Searching for the best lower bound from a fixed number of operators: 4 electrons in 4 orbitals of N-methylformamide with its N–C3 bond stretched to 3.20 Å

N-methylformamide (C₂H₅NO, SMILES CNC=O, with its heavy atoms numbered from the left), with its N–C3 bond stretched from 1.34 to 3.20 Å. Bond lengths in Å: C3–O 1.20. We keep 4 electrons in 4 localized RHF/6-31G orbitals, and freeze the other 28. Filled in the mean field: 1 = σ(C3–O), 2 = π(C3–O). Empty: 3 = σ*(N–C3–O), 4 = σ*(C3–O).

Let a_p and b_p remove an up and a down electron from orbital p, and E_pq = a_p†a_q + b_p†b_q. Then H = Σ h_pq E_pq + ½ Σ (pq|rs) (E_pq E_rs − δ_qr E_ps) is defined by these rounded integrals, with h_pq = h_qp and (pq|rs) = (qp|rs) = (rs|pq). Any others are set to zero. That can drop small repulsion integrals, apart from their mean field, which we add to h. With that and the rounding, this H is only a model of the active space. Energies are in millihartree.
h11 = −3490, h22 = −2488, h33 = −1465, h44 = −1733, h12 = 20, h13 = −63, h14 = 322, h23 = −328, h24 = −42, h34 = 89
(11|11) = 904, (11|22) = 646, (11|33) = 431, (11|44) = 750, (22|22) = 653, (22|33) = 385, (22|44) = 571, (33|33) = 434, (33|44) = 424, (44|44) = 684
(12|12) = 74, (13|13) = 20, (14|14) = 170, (23|23) = 104, (24|24) = 30, (34|34) = 30
(11|12) = −5, (11|13) = 24, (11|14) = −98, (11|23) = 93, (11|24) = 20, (11|34) = −38, (22|12) = −15, (22|13) = 13, (22|14) = −124, (22|23) = 147, (22|24) = 17, (22|34) = −31, (33|12) = 18, (33|13) = −8, (33|14) = 13, (33|23) = −21, (33|24) = 5, (33|34) = −11, (44|12) = −4, (44|13) = 16, (44|14) = −53, (44|23) = 64, (44|24) = 11, (44|34) = −23
(12|13) = 5, (12|14) = 14, (12|23) = −13, (12|24) = −23, (12|34) = −33, (13|14) = −20, (13|23) = 17, (13|24) = −19, (13|34) = 3, (14|23) = −95, (14|24) = −5, (14|34) = 18, (23|34) = −12, (24|34) = 2

E₀ is the lowest energy of this finite-basis H for 4 electrons with total spin 0. ⟨H⟩ is linear in the moments γ_pq = ⟨E_pq⟩ and Γ(pq|rs) = ⟨E_pq E_rs⟩ − δ_qr γ_ps, the spin-free one- and two-electron reduced density matrices (RDMs). As H is real, we can take the state to be real, with γ_pq = γ_qp and Γ(pq|rs) = Γ(rs|pq) = Γ(qp|sr). Minimizing ⟨H⟩ over all values of the moments that meet a chosen set of necessary conditions is a semidefinite program, and gives a lower bound (the variational 2-RDM method, or bootstrap).

Our operators are the excitations E_pq, the triplet excitations M_pq = √6 b_p†a_q, the singlet pairs S_pq = b_q a_p + b_p a_q, the triplet pairs T_pq = √6 a_q a_p, the hole pairs S† and T†, and c_p = √2 a_p and c†. The square roots only clear fractions. Averaging a state over all directions of its spin leaves γ and Γ unchanged, so we always do so, for trial states too. Then γ and Γ determine the averages of our operators' products. Normal ordering gives
⟨E_pq†E_rs⟩ = δ_pr γ_qs + Γ(qp|rs)
⟨M_pq†M_rs⟩ = 3δ_pr γ_qs − Γ(qp|rs) − 2Γ(qs|rp)
⟨S_pq†S_rs⟩ = Γ(pr|qs) + Γ(ps|qr)
⟨T_pq†T_rs⟩ = Γ(pr|qs) − Γ(ps|qr)
For holes, add 2δ_pq w_rs + 2δ_rs w_pq − δ_ps w_rq − δ_rq w_ps to each Γ(pq|rs), where w = δ − γ.

The N-representability conditions that we impose are:
- Sum rules, two for the number of electrons and one for the total spin: R = Σ γ_pp − 4, R_pq = Σ_r Γ(pq|rr) − 3γ_pq and V_pq = Σ_r Γ(pr|rq) are zero.
- Box bounds: 0 ≤ γ_pp ≤ 2, 0 ≤ Γ(pp|qq) ≤ 4, and any other γ is within ±1 and Γ within ±2.
- ⟨A†A⟩ ≥ 0 for each single operator A above.
- The square O†O has ⟨O†O⟩ ≥ 0 for every real combination O of the operators in a chosen basis, so that their moment matrix ⟨A†B⟩ is positive semidefinite. It has a block for each type of operator, and the constant 1 counts as type E. Complete blocks give the P (S, T), Q (S†, T†) and G (E, M) conditions.

This H is small enough to diagonalize, so we do that first. To make a trial state, we take the main kets of the exact lowest state, and optimize and round their amplitudes. This trial state, which we don't normalize, gives an upper bound. In its kets, pq creates the singlet pair a_p†b_q† + a_q†b_p†, and pp creates a_p†b_p†.
ψ = 500|11 22⟩ − 53|11 33⟩ − 26|22 44⟩ − 25|11 23⟩ + 15|14 23⟩ − 8|11 44⟩ − 7|12 34⟩ + 6|12 33⟩ + 5|14 33⟩ + 4|33 44⟩ − 3|11 24⟩ − 3|22 33⟩ + 3|22 34⟩
Its energy is U ≈ −7997.251, and its correlation energy, counted from its first ket, is 34. The orbitals hold 1.99, 1.97, 0.03 and 0.01 electrons. By the gap we mean U minus the lower bound, and by a gain or loss a rise or fall of the lower bound. We also solve with complete blocks beforehand, and use that bound and E₀ to judge our progress and decide when to stop.

We start with these operators in the basis:
Complete blocks: S†, T†
The bound is then −8162.2.

We may add 7 operators, and want the smallest gap. We first choose them greedily. At each step we look for single operators or small groups that would rule out the current minimizer, and shortlist them, mainly by cheap estimates that use ψ. We try each candidate by solving again, and keep the one that raises the bound most per operator. Those that we show or work through are picked afterwards: the winner, and a sample that favours large gains and violations. Choices are made before rounding, and ties or very near ties are broken arbitrarily. Gains, losses and computed bounds follow from the rounded gaps, so a very small gain or loss shows as zero. Moments, matrix entries, weights and other diagnostics are each rounded from unrounded values, so they can disagree in the last digits, or show as zero when small. Numbers are computed in floating point unless they are called proved. Proved bounds are rounded outwards, and the windows between them come from the printed numbers, as do percentages. By the minimizer we mean the optimal moments, taken near their analytic centre if they aren't unique.

The dual solution is a certificate: it writes ⟨H⟩ as the bound plus nonnegative terms, such as weighted squares. A term's slack is its value in ψ, so the slacks add up to the gap and show where the bound, or ψ, falls short. In a tight certificate, an operator's square can therefore have a large weight only if the operator nearly annihilates ψ. A certificate's split into squares isn't unique, so squares that we quote in different places can come from different splits.

Step 1. The gap is 164.9. We try 22 candidates, and show 9.
Terms with most slack, taking at most one from each block: the square of S23† − 0.81 S33† − 0.66 S11† − 0.54 S22† + … with weight 23 has 71; the square of T12† − 0.39 T23† − 0.36 T13† − 0.21 T14† + … with weight 169 has 33.
(a) The minimizer has Γ(33|34) = −1.36 (0.00 in ψ; coefficient −22 in ⟨H⟩, counting every term with this moment), Γ(34|34) = −1.91 (0.00 in ψ; coefficient 30 in ⟨H⟩), γ33 = 0.05, γ34 = −0.01, γ44 = 0.05, Γ(33|33) = 0.00 and Γ(34|43) = −0.01. For O = E34 + E43 + 0.9 E33,
⟨O†O⟩ = [γ44 + Γ(34|43)] + [γ33 + Γ(34|43)] + 0.81[γ33 + Γ(33|33)] + 2Γ(34|34) + 1.8[γ34 + Γ(33|34)] + 1.8Γ(33|34) = 0.04 + 0.04 + 0.04 − 3.82 − 2.47 − 2.45 = −8.62, against 0.09 in ψ.
Adding E33, E34 and E43 gains 67.5.
(b) For O = E34 + E43,
⟨O†O⟩ = [γ44 + Γ(34|43)] + [γ33 + Γ(34|43)] + 2Γ(34|34) = 0.04 + 0.04 − 3.82 = −3.74, against 0.05 in ψ.
Adding E34 and E43 gains 46.6.
(c) The minimizer has Γ(34|34) = −1.91 (0.00 in ψ; coefficient 30 in ⟨H⟩). For A = M34 and B = M43,
⟨A†A⟩ = 3γ44 − 2Γ(33|44) − Γ(34|43) = 0
⟨A†B⟩ = −3Γ(34|34) = 5.73, ⟨B†B⟩ = 3γ33 − 2Γ(33|44) − Γ(34|43) = 0
So O = A − B has ⟨O†O⟩ = −11, against 0.1 in ψ.
Adding M34 and M43 gains 47.9.
Gains from other candidates: E34, E43 and E44 → 67.3; E34 and E44 → 21.9; E43 and E44 → 20.8; M34 and M44 → 22.7; M43 and M44 → 22.2; S33 and S44 → 47.3.
We keep M34 and M43. Since M43 takes an electron from the nearly empty σ*(N–C3–O), it nearly annihilates ψ, and its square averages to only 0.088 there. The new certificate has M43 in the square of M34 − 0.13 M43, with weight 34, and its cross terms with M43 supply 27 of the coefficient 30 of Γ(34|34) in ⟨H⟩.

If a square averages to −v at the minimizer, forcing it up to zero should raise the bound by about kv²/2, where k is its stiffness. A new operator often gains more than that, since it allows other squares too. One extra solve gives the stiffness of every square: 1/k = gᵀ(∇²Φ)⁻¹g, where g is the gradient of that average with respect to the independent moments, and Φ = −μ Σ log det is the interior-point solver's barrier, summed over the blocks and scalar inequalities, at the central path's point with μ = gap/200. These estimates can be a poor guide, so we leave them out of a step's table, or its set of worked examples, if that has an estimate far above the gap.

Step 2. The gap is 117.0. We try 22 candidates, and show 9.
(a) The minimizer has Γ(33|34) = −0.96 (0.00 in ψ; coefficient −22 in ⟨H⟩), γ33 = 0.09, γ34 = −0.01, γ44 = 0.06, Γ(33|33) = 0.01, Γ(33|44) = 0.10 and Γ(34|43) = −0.03. For O = M33 − M34,
⟨O†O⟩ = [3γ33 − 3Γ(33|33)] + [3γ44 − 2Γ(33|44) − Γ(34|43)] − 2[3γ34 − 3Γ(33|34)] = 0.24 + 0.01 − 5.70 = −5.45, against 0.06 in ψ.
Adding M33 would give the enlarged matrix the lowest eigenvalue −3.9, whose eigenvector's square has stiffness 19, which suggests a gain of 144, except that a gain can't exceed the gap. It gains 20.6.
(b) For O = E33 + E43,
⟨O†O⟩ = [γ33 + Γ(33|33)] + [γ33 + Γ(34|43)] + 2Γ(33|34) = 0.10 + 0.06 − 1.92 = −1.76, against 0.09 in ψ.
Adding E33 and E43 would give eigenvalue −0.88 and stiffness 260, so we expect 101. They gain 17.7.
(c) The minimizer has Γ(34|44) = 0.94 (0.00 in ψ; coefficient −46 in ⟨H⟩) and Γ(44|44) = 0.04. For O = E34 − E44,
⟨O†O⟩ = [γ44 + Γ(34|43)] + [γ44 + Γ(44|44)] − 2Γ(34|44) = 0.03 + 0.10 − 1.88 = −1.75, against 0.03 in ψ.
Adding E34 and E44 would give eigenvalue −0.87 and stiffness 370, so we expect 140, except that a gain can't exceed the gap. They gain 19.4.
Gains from other candidates: M13 → 8.3; M23 → 7.1; M24 → 15.8; M44 → 20.5; S33, S34 and S44 → 20.1; S34 and S44 → 19.4.
We keep M33, which flips the spin in σ*(N–C3–O). The new certificate has M33 in the square of M34 − 0.15 M33 − 0.12 M43, with weight 35.

Step 3. The gap is 96.4. We try 22 candidates, and show 9.
Slack in each block or other part of the certificate, leaving out any that rounds to zero: single operators 1, M 1, S† 59, T† 35.
Terms with most slack: the square of T12† − 0.27 T13† + 0.16 T34† + 0.13 T24† + … with weight 225 has 27; the square of S12† − 0.88 S24† − 0.45 S13† − 0.39 S14† + … with weight 95 has 25.
The off-diagonal moments that lower the minimizer's energy most, relative to ψ, are Γ(14|23) = 0.55 (0.14 in ψ; coefficient −190 in ⟨H⟩), Γ(14|22) = 0.17 (−0.01 in ψ; coefficient −248 in ⟨H⟩), Γ(14|14) = −0.25 (−0.10 in ψ; coefficient 170 in ⟨H⟩) and Γ(23|44) = −0.16 (0.00 in ψ; coefficient 128 in ⟨H⟩).
The minimizer has Γ(33|44) = 0.097 (0.01 in ψ), γ11 = 1.95, γ14 = 0.079, γ44 = 0.054, Γ(11|33) = 0.17, Γ(13|31) = −0.05, Γ(13|34) = −0.08, Γ(14|33) = −0.14 and Γ(34|43) = −0.043. For O = M34 − 0.1 M31,
⟨O†O⟩ = [3γ44 − 2Γ(33|44) − Γ(34|43)] + 0.01[3γ11 − 2Γ(11|33) − Γ(13|31)] − 0.2[3γ14 − Γ(13|34) − 2Γ(14|33)] = 0.011 + 0.056 − 0.119 = −0.052, against 0.083 in ψ.
Adding M31 would give eigenvalue −0.069 and stiffness 970, so we expect 2.3. It gains 3.0.
Other candidates:
add | lowest eigenvector of the enlarged matrix | eigenvalue −v | eigenvector's square in ψ | k | kv²/2 | gain
E23, E33, E41 | 0.7 E23 − 0.6 E33 − 0.2 E41 | −0.22 | 0.089 | 1200 | 29 | 22.6
E24, E34 | 0.7 E34 + 0.7 E24 | −0.18 | 0.006 | 1400 | 23 | 16.1
M13 | 0.8 M13 − 0.6 M43 + 0.2 M33 + 0.09 M34 | −0.27 | 0.024 | 150 | 5.5 | 5.9
M14 | 0.8 M14 − 0.4 M33 − 0.4 M43 − 0.3 M34 | −0.20 | 0.026 | 81 | 1.6 | 3.5
M21 | 0.9 M34 + 0.3 M21 − 0.1 M33 − 0.1 M43 | −0.035 | 0.051 | 1300 | 0.8 | 1.9
M23 | 0.7 M23 + 0.6 M33 + 0.3 M34 + 0.09 M43 | −0.65 | 0.018 | 150 | 32 | 22.0
M24 | 0.7 M34 − 0.7 M24 − 0.2 M33 − 0.1 M43 | −0.49 | 0.023 | 130 | 16 | 15.3
S23, S33 | 0.7 S33 − 0.7 S23 | −0.45 | 0.011 | 340 | 34 | 21.5
We keep M23, which moves an electron from σ*(N–C3–O) to π(C3–O) and flips its spin. Since M23 takes an electron from the nearly empty σ*(N–C3–O), it nearly annihilates ψ, and its square averages to only 0.069 there. The new certificate has M23 in the square of M33 + 0.96 M23 + 0.28 M43 + 0.16 M34, with weight 28, and its cross terms with M23 supply −15 of the coefficient −24 of Γ(23|34) in ⟨H⟩.

In tables, O combines the new operators, and perhaps some already in the basis, so that its square has a negative average at the minimizer.

Steps 4 and 5, showing only what we keep:
step | gap | add | O | ⟨O†O⟩ | in ψ | gain
4 | 74.4 | E14, E32 | E14 − 0.3 E32 | −0.14 | 0.11 | 25.6
5 | 48.8 | M14 | M14 − M43 | −0.42 | 0.11 | 9.6

With 7 operators added, the bound is −8036.5 and the gap is 39.2.

Later choices can make earlier ones redundant, so we next try swaps. We take out each of the added operators in turn, try up to 20 likely others in its place, and list the best of them. For up to seven rounds we make the best swap, unless it gains very little. After the first round, a table may show only the best swap and a random sample of the others.

Swap 1. The gap is 39.2.
Slack by part: single operators 0.4, E 7.5, M 3.3, S† 21.1, T† 6.9.
Terms with most slack: the square of S11† + 0.26 S22† + 0.15 S44† + 0.1 S13† + … with weight 262 has 11; the square of E14 − 0.14 E32 with weight 464 has 8.
Off the diagonal, the energy is lowered most by Γ(14|14) = −0.27 (−0.10 in ψ; coefficient 170 in ⟨H⟩), Γ(14|23) = 0.28 (0.14 in ψ; coefficient −190 in ⟨H⟩), Γ(14|22) = 0.08 (−0.01 in ψ; coefficient −248 in ⟨H⟩) and Γ(22|23) = −0.16 (−0.10 in ψ; coefficient 294 in ⟨H⟩).
take out | gap without it | put in | gap then
E14 | 68.0 | M41 | 67.0
E32 | 68.0 | M41 | 67.0
M14 | 48.8 | E33 | 40.8
M23 | 79.2 | M24 | 45.0
M33 | 86.2 | M44 | 41.7
M34 | 89.2 | E41 | 79.1
M43 | 85.6 | E41 | 73.5
These swaps would gain very little, if anything, so we stop.

A greedy search favours the blocks that it has already opened. So for each block that lacks more than 4 operators at the start, we also try filling it first, and using the others only once it stops gaining. In both stages we undo any last steps that gain little per operator. These are the operators picked, with the gap after each:
Block E first: E34 and E43 → 118.3; E33 → 97.4; E14, E23 and E32 → 30.2; E41 → 13.97.
Block M first: we end with the same operators as the greedy search.
Block S first: S33 and S44 → 117.6; S23 → 92.6; S34 → 73.6; S14 → 69.1; S24 → 67.9.
Block T first: we find no operator or small group in it that is worth adding.
We also try a beam search, with a tighter shortlist. It extends each basis by only its most promising candidates, and keeps the best four such bases of each size, counting those with equal gaps as one. It picks these, with the gap after each: E33, E34 and E43 → 97.4; E23 and E41 → 63.1; E14 and E32 → 13.97.

We can also work downwards, by completing blocks and then repeatedly dropping the new operators that the certificate needs least, until few enough are left:
blocks completed | new operators | gap with them all | left after pruning | gap
E | 17 | 2.819 | 1, E14, E22, E23, E32, E33, E41 | 89.9
all | 57 | 0.705 | E13, E14, E23, E32, E33, E41, E43 | 60.2
We also try completing block M or block S, but even that doesn't beat the greedy choice, so we don't prune them.

The best choice that we kept is E14, E23, E32, E33, E34, E41 and E43, with a gap of 13.97 against the greedy 39.2. It has 2 operators in common with the greedy choice.

Completing every block, which gives all of P, Q and G, would leave a gap of 0.705. Adding the T1 and T2 conditions as well, ⟨O†O + OO†⟩ ≥ 0 for every cubic O, would leave 0.079.

For a proof in whole numbers, we take the conditions that we chose, and leave out operators or split blocks wherever that loses little. We then search for whole numbers near their sum-of-squares certificate for 10⟨H⟩, by lattice reduction and simulated annealing, having found nothing good enough for 2⟨H⟩ or 4⟨H⟩. Each Gram matrix Z below is given by its lower triangle. It is positive semidefinite, since in Gaussian elimination every pivot is positive, and so Σ Z_AB ⟨A†B⟩ ≥ 0.

E14: 5945
E23: −797 900
E33: 542 −594 400
E34: 342 −98 59 229
E43: 150 −94 59 128 80
E32: −605 152 −102 −40 −22 68
E41: 520 −139 92 30 18 −59 52
Pivots: 5945, 793, 7.9, 201, 5.6, 0.08, 0.04

S12†: 3437
S11†: 50 2114
S22†: 0 185 1616
S13†: 180 131 −65 1268
S23†: 11 25 425 250 1097
S14†: 129 −240 −115 −181 −260 185
S24†: −485 70 44 −212 −46 30 114
S33†: 85 50 184 −29 −67 15 0 37
S34†: −198 −100 0 13 −9 1 20 −5 17
S44†: −25 165 75 0 10 −15 14 11 −6 16
Pivots: 3437, 2113, 1600, 1247, 927, 81, 2.3, 0.02, 0.08, 0.01

T14†: 2420
T23†: −70 1171
T12†: −11 15 807
T13†: 70 −123 134 451
T24†: −123 5 229 −118 132
T34†: 25 23 8 −9 4 1
Pivots: 2420, 1169, 807, 414, 4.7, 0.002

Single squares, with |O|² = O†O: 1617|S24|²
Sum rules: −5715 R + 1619 R11 + 106 R12 + 268 R13 − 1052 R14 + 597 R22 + 1232 R23 + 164 R24 + 972 R33 − 538 R34 + 3250 R44 − 1327 V11 − 406 V12 − 312 V13 + 52 V14 − 564 V22 + 8 V23 + 710 V33 + 102 V34 − 735 V44
Subtract the averages of all these from 10⟨H⟩. For example, these coefficients of 10⟨H⟩ split as follows:
γ14: 6440 = 1964 (S†) + 1320 (T†) + 3156 (sum rules)
γ23: −6560 = −204 (E) − 1832 (S†) − 828 (T†) − 3696 (sum rules)
Γ(11|14): −1960 = −960 (S†) − 1000 (sum rules)
Γ(11|23): 1860 = 360 (S†) + 268 (T†) + 1232 (sum rules)
Γ(12|21): 740 = 3437 (S†) − 807 (T†) − 1891 (sum rules) + 1 (remainder)
Γ(14|14): 1700 = 1040 (E) + 660 (S†)
Γ(14|23): −1900 = −1488 (E) − 396 (S†) − 16 (T†)
Γ(14|32): −1900 = −1712 (E) − 424 (S†) + 236 (T†)
Γ(22|23): 2940 = 1700 (S†) + 1240 (sum rules)
Γ(23|23): 1040 = 304 (E) + 736 (S†)
The remainder is −80120 + 2γ12 + 26Γ(11|44) + Γ(12|21) + 13Γ(22|33) + 14Γ(33|33) + 873Γ(44|44), which by the box bounds is at least −80124.
So E₀ ≥ −80124/10. The computed bound was −8011.22, so this shorter proof gives up 1.18.

With the trial state, we have proved −8012.40 ≤ E₀ ≤ −7997.25, a window of 15.15, or 45% of ψ's correlation energy. Our earlier diagonalization gave E₀ ≈ −7997.33, so the lower bound is off by 15.07 and the upper by 0.08.